Bounds on the lowest ²E and ⁴A₂ levels of three electrons on charges 3/2, 3/2, 3/2, 3/2 and 1 (centred tetrahedron, R = 1.5 bohr)

Three electrons move in the continuum around fixed point charges: X(2), X(3), X(4) and X(5) form a regular tetrahedron, at a distance R from X(1) at its centre, where R = 1.5. In atomic units Ĥ = h₁ + h₂ + h₃ + 1/r₁₂ + 1/r₁₃ + 1/r₂₃, with h = −∇²/2 − (3/2)/r_X(1) − (3/2)/r_X(2) − (3/2)/r_X(3) − (3/2)/r_X(4) − 1/r_X(5). Energies omit the Coulomb energy among the centres, (3/2)/1.5 + 3·(9/4)/1.5 + 3·(3/2)/2.4495 + 3·(9/4)/2.4495 ≈ 10.093. The point group is C3v, with X(1) at (0, 0, 0.11), X(2) at (0.71, 1.22, −0.39) and X(5) at (0, 0, 1.61) and the others placed by symmetry. In each of the sectors ²E (transforming like x) and ⁴A₂ (transforming like y(3x² − y²)), the levels are E₀ ≤ E₁ ≤ …, with each multiplet counted once. Enclose E₀.

Bounds are rounded outwards (lower ones and ρ down, upper ones up). Percentage gaps come from the printed numbers.

The simplest bound unites the centres. With the hydrogen-like g_A = −∇²/2 − 7/r_A, h = (3/14)g_X(1) + (3/14)g_X(2) + (3/14)g_X(3) + (3/14)g_X(4) + (1/7)g_X(5), so dropping the repulsion and filling each g's shells gives at least −55.125 for doublets (1s² 2s) and −36.75 for quartets (1s 2s 2p). The states of h below −1.22 are counted by the eigenvalues above 1 of its Birman–Schwinger kernel. Expanding that in 1425 Sturmians, with a bound on the rest, shows that eigenvalue number 27 is at most 0.962, so there are only 26: 9×a₁ + 8×e + a₂. Gaussian orbitals |i⟩ approximate those, and e + a₁ more allow for correlation. Bounds on their residuals prove h ≥ Σ eᵢ|i⟩⟨i| − 1.22(1 − P), where P projects on all 29. These are the main ones used below, with their radius about the centre of charge, their mean inverse distance from each kind of centre (which shows where they sit) and their e:

orbital | √⟨r²⟩ | ⟨1/r_X(1)⟩ | ⟨1/r_X(2)⟩ | ⟨1/r_X(5)⟩ | e
1a₁ | 1.02 | 1.56 | 0.71 | 0.62 | −4.790
1e | 1.58 | 0.73 | 0.85 | 0.45 | −3.630
2a₁ | 1.61 | 0.85 | 0.64 | 0.84 | −3.320
3a₁ | 1.84 | 0.99 | 0.59 | 0.73 | −2.855
2e | 2.0 | 0.62 | 0.58 | 0.48 | −2.394
3e | 2.2 | 0.54 | 0.49 | 0.49 | −2.135

Without repulsion a configuration has its bare energy, the sum of its e. Bazley's projection restores part of the repulsion: by Cauchy–Schwarz, 1/r₁₂ is at least the operator that is (Q r₁₂ Q)⁻¹ on a set Q of orbital pairs and 0 elsewhere. One use of it is to split Ĥ into pairs, as half the sum of hᵢ + hⱼ + 2/rᵢⱼ. Each term is then above −7.348 (³E) as a triplet and −7.977 (¹A₁) as a singlet. That gives (3/4)(−7.348 − 7.977) ≥ −11.494 for doublets, which have on average 3/2 pairs of each kind, and (3/2)(−7.348) ≥ −11.022 for quartets, whose three pairs are all triplets. With the three projected repulsions kept together, a state with an electron outside P is only known to lie above the other two electrons' bound plus that electron's −1.22. That is a ceiling on the bounds, at −8.729 − 1.22 = −9.949 for doublets and −7.872 − 1.22 = −9.092 for quartets. With all pairs in Q, the sectors with the lowest bounds are:

sector | lowest configuration | bare | configurations | E₀ ≥
²E | (1a₁)² 1e | −4.790 − 4.790 − 3.630 = −13.210 | 2709 | −11.223
²A₁ | (1a₁)² 2a₁ | −4.790 − 4.790 − 3.320 = −12.900 | 1471 | −10.914
²A₂ | 1a₁ (1e)² | −4.790 − 3.630 − 3.630 = −12.050 | 1231 | −10.279
⁴A₂ | 1a₁ (1e)² | −4.790 − 3.630 − 3.630 = −12.050 | 615 | −10.516
⁴E | 1a₁ 1e 2a₁ | −4.790 − 3.630 − 3.320 = −11.740 | 1215 | −10.183
⁴A₁ | 1a₁ 2a₁ 3a₁ | −4.790 − 3.320 − 2.855 = −10.965 | 609 | −9.444

The next bare energies in ²E are 1a₁ (1e)² at −12.050, (1a₁)² 2e at −11.974 and 1a₁ 1e 2a₁ at −11.740. The next bare energies in ⁴A₂ are 1a₁ 1e 2e at −10.814, (1e)² 2a₁ at −10.580 and 1a₁ 1e 3e at −10.555. With Q limited to pairs of the lowest orbitals (43 s in all), the ceiling and the first two levels' bounds are:

orbitals | ²E ceiling | E₀ ≥ | E₁ ≥ | ⁴A₂ ceiling | E₀ ≥ | E₁ ≥
3 | −10.020 | −11.336 | −11.229 | −9.331 | −10.593 | −10.303
4 | −10.009 | −11.322 | −11.184 | −9.126 | −10.591 | −10.301
5 | −9.974 | −11.289 | −11.149 | −9.113 | −10.574 | −10.288
8 | −9.970 | −11.272 | −10.886 | −9.108 | −10.555 | −10.024
13 | −9.964 | −11.247 | −10.370 | −9.098 | −10.529 | −9.355
18 | −9.959 | −11.241 | −10.366 | −9.096 | −10.527 | −9.341
26 | −9.957 | −11.236 | −10.359 | −9.095 | −10.522 | −9.331
28 | −9.952 | −11.226 | −10.352 | −9.093 | −10.516 | −9.325
29 | −9.949 | −11.223 | −10.351 | −9.092 | −10.516 | −9.324

For a normalized ψ of K symmetrized correlated Gaussians, λ = ⟨Ĥ⟩ is an upper bound and r = (Ĥ − λ)ψ is the residual. If λ < ρ ≤ E₁, then (Ĥ − E₀)(Ĥ − ρ) ≥ 0, which gives Temple's E₀ ≥ λ − ‖r‖²/(ρ − λ). Even with half its kinetic energy, h is certified to stay above −6.3. So with T the electrons' kinetic energy and any s > 0, Ĥ + c ≥ (T + s)/2 for c = 18.9 + s/2. Dividing the product by Ĥ + c discounts the residual's short wavelengths, and gives the weighted bound E₀ ≥ λ − μ(ρ + c)/(ρ − λ) for a certified μ ≥ 2⟨r|(T + s)⁻¹|r⟩. Both norms are rounded up far enough to cover the rounding of λ.

²E has ρ = −10.351, s = 5 and c = 21.4:

K | λ | ‖r‖² | μ | Temple's bound | weighted bound | seconds
1 | −10.633 | 5.84 | 0.517 | −31.4 | −30.890 | 0.2
2 | −10.808 | 5.68 | 0.396 | −23.3 | −20.383 | 0.4
4 | −11.012 | 4.73 | 0.175 | −18.17 | −13.938 | 1.0
8 | −11.073 | 3.12 | 0.0800 | −15.40 | −12.298 | 2.3
16 | −11.109 | 2.48 | 0.0411 | −14.39 | −11.709 | 6.7
32 | −11.128 | 1.53 | 0.0149 | −13.10 | −11.340 | 26
64 | −11.1344 | 1.01 | 0.00554 | −12.43 | −11.2126 | 97

In the last row ρ − λ = 0.7834, so the weighted bound subtracts 0.00554·11.049/0.7834 ≤ 0.0782.

⁴A₂ has ρ = −9.324, s = 5 and c = 21.4:

K | λ | ‖r‖² | μ | Temple's bound | weighted bound | seconds
1 | −10.136 | 5.94 | 0.410 | −17.46 | −16.234 | 0.2
2 | −10.317 | 5.06 | 0.204 | −15.42 | −12.798 | 0.5
4 | −10.417 | 3.73 | 0.0848 | −13.83 | −11.354 | 1.1
8 | −10.452 | 2.84 | 0.0407 | −12.97 | −10.888 | 2.6
16 | −10.469 | 1.65 | 0.0127 | −11.92 | −10.603 | 8.0
32 | −10.4743 | 0.927 | 0.00371 | −11.281 | −10.5133 | 28
64 | −10.47585 | 0.454 | 0.000918 | −10.870 | −10.48548 | 100

In the last row ρ − λ = 1.15185, so the weighted bound subtracts 0.000918·12.076/1.15185 ≤ 0.00963.

Here are the lower bounds together. In brackets is each one's gap to the best upper bound, relative to the ionization energy (the ion's ground energy, from a separate trial function, less this level's upper bound: −8.675 + 11.134 = 2.459 for ²E) and the mean electron repulsion (1.495 for ⁴A₂).

method | ²E | ⁴A₂
united centres | −55.125 (1789%) | −36.75 (1757%)
bare | −13.210 (84%) | −12.050 (105%)
pairs | −11.494 (15%) | −11.022 (37%)
Bazley, 29 orbitals | −11.223 (3.6%) | −10.516 (2.7%)
Temple | −12.43 (53%) | −10.870 (26%)
weighted | −11.2126 (3.2%) | −10.48548 (0.64%)
E₀ ∈ | [−11.2126, −11.1344] | [−10.48548, −10.47585]

⁴A₂ − ²E is in [0.64892, 0.73675], and the first row whose bound on ⁴A₂ proves that order is "pairs". Adding at least 10.092 for the centres puts ²E above −1.121, at least 2.254 above separated centres with one 1s electron on a charge 3/2, one 1s electron on another charge 3/2 and one 1s electron on another charge 3/2 (−9/8 − 9/8 − 9/8 = −3.375). Adding at least 10.092 for the centres puts ⁴A₂ above −0.394, at least 2.981 above separated centres with one 1s electron on a charge 3/2, one 1s electron on another charge 3/2 and one 1s electron on another charge 3/2. The lowest doublet is ²E, as the same methods give ²A₁ ≥ −10.914 and ²A₂ ≥ −10.279. The lowest quartet is ⁴A₂, as the same methods give ⁴E ≥ −10.183 and ⁴A₁ ≥ −9.444. The last trial functions have these means, which are not bounds (Σ runs over the electrons or their pairs, and equivalent centres are averaged):

state | kinetic energy | r₁₂ | Σ1/rᵢⱼ | Σ1/r_X(1) | Σ1/r_X(2) | Σ1/r_X(5)
²E | 3.768 | 1.96 | 1.871 | 3.311 | 2.261 | 1.632
⁴A₂ | 4.439 | 2.26 | 1.495 | 2.760 | 2.400 | 1.468